Twelve spin-polarized electrons in a two-dimensional parabolic dot

N = 12 spin-polarized electrons have H = Σ½(pᵢ² + rᵢ²) + ΣV(rᵢⱼ) on ℝ², in oscillator units, with V = 2/r for each of 66 pair distances r. The ratio of the oscillator length to the effective Bohr radius is thus 2. E is the ground-state energy.

Bounds are rounded outwards (lower ones down, upper ones up), and the constants in the tangent and Onsager bounds in the safe direction. Gaps come from the printed numbers.

Filling shells gives 1 × 1 + 2 × 2 + 3 × 3 + 4 × 4 + 2 × 5 = 40 for V = 0, of which 39 is internal. Keeping fractions x of the internal kinetic energy and y of the trap leaves 39√(xy).

Tangent: convexity in r² gives 1/r ≥ 3/(2 × 3.4) − r²/(2 × 3.4³). Over 66 pairs that uses 12 × 2/3.4³ ≤ 0.61063 of the trap, so E ≥ 1 + 39√0.38937 + 198/3.4, at least 83.57.

Pairs: give them 0.15 of the kinetic energy and 0.68 of the trap, as 0.3p²/12 + 0.68r²/24 + 2/r each. Its levels are certified to be at least 0.9629 in odd states. So E ≥ 1 + 39√(0.85 × 0.32) + 66 × 0.9629 ≥ 84.89. Giving them everything, as Hall and Post do, yields 80.48.

Onsager: centre a countercharge 12 on the centre of mass, ρ = 0, with surface density ∝ √(4.5² − ρ²). In the plane its potential is at least 9π(1 − ρ²/40.5)/4.5, and its self-energy is 43.2π/4.5. Spreading each electron on a sphere of radius 4.5/√36 costs at most √36/4.5. As field energy is positive, ΣV + 0.620562 × ½Σρᵢ² ≥ 2 × (45.2389 − 16.0000) up to rounding, so E ≥ 1 + 39√0.379438 + 58.4778, at least 83.50.

From above, average the C(5, 2) determinants of least quanta at internal frequency Ω. By relative quanta q, with 1/r in units of √(πΩ/2):
q | pairs | ⟨1/r⟩ | product
1 | 951/32 | 1/2 | 14.859
3 | 753/32 | 3/8 | 8.824
5 | 345/32 | 5/16 | 3.369
7 | 63/32 | 35/128 | 0.538
The sum is 27.590, so the energy is 1 + 19.5(Ω + 1/Ω) + 69.158√Ω, and Ω = 0.54 gives E ≤ 98.47.

Relative to the shift 98.47 − 40, the gaps are 25% for the tangent, 23% for pairs and 26% for Onsager, so 84.89 ≤ E ≤ 98.47.

For other N:
N | free | tangent point | tangent bound | radius | Onsager | Ω | upper
6 | 14 | 2.8 | 25.82 | 3.9 | 23.44 | 0.61 | 29.21
11 | 35 | 3.3 | 72.17 | 4.4 | 71.30 | 0.55 | 84.62
13 | 45 | 3.45 | 95.47 | 4.6 | 96.36 | 0.53 | 112.98
24 | 112 | 4.15 | 264.13 | 5.4 | 286.08 | 0.48 | 322.49